Is there a gap in a qutrit chain with the moves 02 ↔ 11 and 12 ↔ 21?

Each site of an infinite chain has the states |0⟩, |1⟩, |2⟩, and H = Σhᵢ, where hᵢ acts on 2 consecutive sites as P₁ + P₂ + P₃, with orthogonal projectors on
P₁: 2|02⟩ − 3|11⟩
P₂: 2|12⟩ + 3|21⟩
P₃: the span of |01⟩, |20⟩
Bound Δ, the infimum of the positive spectrum over all finite defects and domain walls between zero-energy states.

All bounds are rounded outwards (lower ones down, upper ones up). The percentage width comes from the printed bounds, as does the percentage after “at least”, which is rounded down.

The moves conserve the count N(1) + 2N(2). Up to period 3, the repeating patterns on which no term acts are 0 and 2.

Upper bounds. H maps a finite defect in such patterns only to other shapes and positions of it, and any positive level among these is at least Δ (z is the Bloch phase per step, tried at ±1). A search of hundreds of defects for low levels gave these examples:
- …000 201 000… and …000 1101 000… form a closed class, which stays in place. On it 13H = [[30,−6], [−6,35]]. Here the lowest level is 2.
- …222 000… cannot move. On it H = 1.
- …222 1 222… only hops, in steps of 1. On it 13H = 13 + 6z + 6z⁻¹. At z = −1 this is 1/13.

On 3 sites, h₁+h₂ splits the strings on which it acts into connected classes:
001 (and 4 more with this spectrum): 1
002 011: [[4,−6], [−6,22]]/13, characteristic polynomial 13x² − 26x + 4, eigenvalues (13 − 3√13)/13, (13 + 3√13)/13
012 021 102 111: [[17,6,0,0], [6,13,0,−6], [0,0,4,−6], [0,−6,−6,18]]/13, characteristic polynomial 2197x⁴ − 8788x³ + 10985x² − 4394x + 324, eigenvalues 0.0944, 0.576, 1.42, 1.91
020 110 (and 1 more with this spectrum): [[17,−6], [−6,9]]/13, characteristic polynomial 13x² − 26x + 9, eigenvalues (13 − 2√13)/13, (13 + 2√13)/13
022 112 121 202 211: [[4,−6,0,0,0], [−6,13,6,0,0], [0,6,13,0,6], [0,0,0,17,−6], [0,0,6,−6,18]]/13, eigenvalues 0.0133, 0.511, 1, 1.49, …
122 212 221: [[4,6,0], [6,13,6], [0,6,9]]/13, eigenvalues 0, 7/13, 19/13
201: 2

A short certificate, checked exactly, is M = 0.07{h₁,h₂} + 0.58{h₂,h₃} + 0.35{h₃,h₄} + 0.15{h₁,h₃} + 0.85{h₂,h₄} + {h₁,h₄} + ΣᵢΣ_P aᵢ(P) Pᵢ ≥ 0, where h = ΣP:
projector | a₁, a₂, a₃, a₄ | 1 − Σa
P₁ | 0.04, 0.25, 0.41, 0.24 | 0.06
P₂ | 0.05, 0.29, 0.4, 0.2 | 0.06
P₃ | 0.06, 0.48, 0.38, 0.02 | 0.06
The anticommutators have total weight 1 at each distance up to 3, as in H², and farther terms commute and have products ≥ 0. So the translates of M add up to at most H² − 0.06H, and Δ ≥ 0.06.

Lower bounds. Let εₘ be the least nonzero level of m consecutive terms with open ends. Terms more than 1 apart commute, so their products are ≥ 0, and ‖h‖ ≤ 1. Squaring the block and adding its translates, as Knabe did, then gives Δ ≥ (mεₘ − 1)/(m − 1), which no length below makes positive. More flexibly, a semidefinite program makes Σᵢⱼhᵢhⱼ/(m − |i − j|) − γΣhᵢ/m + Y⊗1 − 1⊗Y ≥ 0 on the block, where Y acts on the excited states of m − 1 terms, within each class of strings that they connect. Over all translates Y cancels and only distant products are missing, so H² ≥ γH and Δ ≥ γ.
m | largest matrix | εₘ ≥ | in the class of | unknowns in Y | γ | seconds
2 | 5 | 0.0133 | 022 | 4 | fails (≈ −0.81) | 0.02
3 | 12 | 0.0146 | 0222 | 43 | 0.0769230 | 0.07
4 | 30 | 0.0147 | 02222 | – | not run | 0.02
5 | 76 | 0.0147 | 022222 | – | not run | 0.07
6 | 196 | 0.0147 | 0222222 | – | not run | 0.2

What mattered at m = 3. Each version of that inequality is limited by a worst block state (uncertified), whose products at distance 0, 1, … add up to about the best γ, in units of its energy. With Y = 0 it has 45, 52, 3% of its energy on successive terms, whereas Y forces equal shares.
version | % of its energy in the leading parts of h | products by distance | γ
Y = 0 | P₂: 47, P₁: 40, P₃: 13 | 1.000, −1.489, 0.044 | none
no products beyond distance 1 | P₁: 39, P₃: 33, P₂: 28 | 1.000, −1.014 | none
full | P₂: 100 | 1.0000, −0.9231, ≈0 | 0.0769230

So 0.0769230 ≤ Δ ≤ 1/13, a width of under 0.001% of the upper bound. The level ε₆ ≤ 0.0148, with 42, 51, 6, 1, <1, ≈0% of its energy on successive terms, lies at least 80% below Δ: the ends put it inside the bulk gap.